When does a Dirac level dive? Critical couplings of the softened Coulomb field ln(1 + 1/r) in two dimensions

In the continuum in two dimensions (ħ = c = 1, unit mass), the radial Dirac equations are G′ + κG/r = (1 + E − V)F and F′ − κF/r = (1 − E + V)G. Here V = −ζf, with f = ln(1 + 1/r). For κ = −1/2, 1/2 and −3/2, bound the ζ at which the lowest level reaches the lower continuum, E = −1. Errors are relative to that ζ.

Bounds are rounded outwards (lower ones down, upper ones up). Errors come from the printed numbers.

At E = −1, eliminating F leaves the form ∫[(G′ + κG/r)²/(ζf) + (2 − ζf)G²] dr, which is positive until the level dives. Completing the square with any y(r) gives ζ ≥ inf L, where L = (2 + y′ − 2κy/r)/((1 + y²)f). Setting the form to zero for a trial G, with averages in G², gives ζ ≤ (1 + √(1 + PK))/P, with P = ⟨f⟩ and K = ⟨(G′/G + κ/r)²/f⟩. From a simple start, and with coefficients from convex optimization, each step adds the term that does best and can be rounded and proved in interval arithmetic, with near ties going to the shorter formula. A few of the others, picked by rank, are compared with it, using unrounded and uncertified optima. The tables give L at a few radii, the lower bound's error, and the time to round and prove it. Errors are measured from the middle of a validated node count's interval.

Take κ = −1/2.
1. With y = 0.6, L = (2 + 0.6/r)/(1.36f) ≥ 2, tightest at r ≈ 0.28.
2. Adding ln(1 + 5r) removes 94% of the error. That gain would be 93% as large with 1/(0.5 + r) and 45% with r/(0.01 + r²). With y = 0.1 + 0.474 ln(1 + 5r), y′ + y/r = 0.1/r + 0.474(ln(1 + 5r)/r + 5/(1 + 5r)) and L ≥ 2.496, tightest at r ≈ 0.085 and 0.54.
3. Adding √r removes 70% of the error. That gain would be 92% as large with r/√(0.25 + r²) and 15% with 1/(0.05 + r). The constant drops out. With y = 0.17 ln(1 + 5r) + 0.694√r, y′ + y/r = 0.17(ln(1 + 5r)/r + 5/(1 + 5r)) + 1.041/√r and L ≥ 2.5177, tightest at r ≈ 0.14 and 0.84.
4. Adding r/(0.0025 + r²) removes 57% of the error. That gain would be 73% as large with r e^(−20r) and 6.0% with 1/(0.1 + r). With y = 0.14 ln(1 + 5r) + 0.7475√r − 0.00126r/(0.0025 + r²), y′ + y/r = 0.14(ln(1 + 5r)/r + 5/(1 + 5r)) + 1.12125/√r − 1.008/(1 + 400r²)² and L ≥ 2.523, tightest at r ≈ 0.052, 0.20 and 0.72.
A node count gives 2.52700 < ζ < 2.52701.
step | L(0.03) | L(0.14) | L(0.38) | L(0.83) | L(2) | error | time
1 | 4.57 | 2.20 | 2.04 | 2.53 | 4.17 | 21% | 7 ms
2 | 2.642 | 2.506 | 2.503 | 2.514 | 2.763 | 1.2% | 50 ms
3 | 2.643 | 2.5178 | 2.5220 | 2.5185 | 2.5400 | 0.37% | 50 ms
4 | 2.5502 | 2.5237 | 2.5237 | 2.5231 | 2.5386 | 0.16% | 0.1 s
G = √r e^(−1.8r) has P ≈ 1.27195 and K = ⟨1.8²/f⟩ ≈ 3.09130, so ζ ≤ 2.5322 (0.21%).

Take κ = 1/2.
1. With y = −0.6, L = (2 + 0.6/r)/(1.36f) ≥ 2, tightest at r ≈ 0.28.
2. Adding 1/√r removes 91% of the error. That gain would be 94% as large with 1/(0.2 + r). With y = 1 − 0.91/√r, y′ − y/r = −1/r + 1.365/r^(3/2) and L ≥ 3.23, tightest at r ≈ 0.083 and 0.60.
3. Adding r/√(4 + r²) removes 68% of the error. That gain would be 99% as large with e^(−0.5r). With y = 0.7 − 0.772/√r + 0.636r/√(4 + r²), y′ − y/r = −0.7/r + 1.158/r^(3/2) − 0.636r²/(4 + r²)^(3/2) and L ≥ 3.313, tightest at r ≈ 0.21 and 0.92.
A node count gives 3.35178 < ζ < 3.35179.
step | L(0.03) | L(0.15) | L(0.4) | L(0.9) | L(2) | error | time
1 | 4.57 | 2.17 | 2.05 | 2.62 | 4.17 | 40% | 6 ms
2 | 3.43 | 3.28 | 3.28 | 3.32 | 4.34 | 3.6% | 40 ms
3 | 3.788 | 3.322 | 3.323 | 3.314 | 3.519 | 1.2% | 0.1 s
G = r^(3/2) e^(−2.8r) has P ≈ 0.985424 and K = ⟨(2/r − 2.8)²/f⟩ ≈ 4.58525, so ζ ≤ 3.399 (1.4%). G = r² e^(−5.9√r) has P ≈ 0.980212 and K = ⟨(2.5/r − 2.95/√r)²/f⟩ ≈ 4.32851, so ζ ≤ 3.3562 (0.13%).

Take κ = −3/2.
1. With y = 0.7, L = (2 + 2.1/r)/(1.49f) ≥ 3.76, tightest at r ≈ 0.60.
2. Adding ln(1 + 2r) removes 97% of the error. That gain would be 97% as large with 1/(2 + r). With y = 0.18 + 0.608 ln(1 + 2r), y′ + 3y/r = 0.54/r + 0.608(3 ln(1 + 2r)/r + 2/(1 + 2r)) and L ≥ 4.153, tightest at r ≈ 0.38 and 1.1.
3. Adding e^(−10r) removes 67% of the error. That gain would be 88% as large with r/√(0.04 + r²). With y = 0.17 + 0.6142 ln(1 + 2r) − 0.126e^(−10r), y′ + 3y/r = 0.51/r + 0.6142(3 ln(1 + 2r)/r + 2/(1 + 2r)) + 0.126(10 − 3/r)e^(−10r) and L ≥ 4.1615, tightest at r ≈ 0.39 and 1.1.
A node count gives 4.16567 < ζ < 4.16568.
step | L(0.1) | L(0.34) | L(0.66) | L(1.2) | L(2) | error | time
1 | 6.44 | 4.00 | 3.77 | 4.15 | 5.05 | 9.7% | 10 ms
2 | 4.514 | 4.154 | 4.157 | 4.154 | 4.192 | 0.30% | 50 ms
3 | 4.1707 | 4.1620 | 4.1647 | 4.1618 | 4.1946 | 0.10% | 0.1 s
G = r^(3/2) e^(−2.5r) has P ≈ 0.918113 and K = ⟨2.5²/f⟩ ≈ 7.65607, so ζ ≤ 4.1755 (0.24%). G = r^(5/2) e^(−6.8√r) has P ≈ 0.914853 and K = ⟨(1/r − 3.4/√r)²/f⟩ ≈ 7.56061, so ζ ≤ 4.1687 (0.073%).

The local and trial bounds alone prove that κ = −1/2 dives before κ = 1/2, and prove that κ = 1/2 dives before κ = −3/2.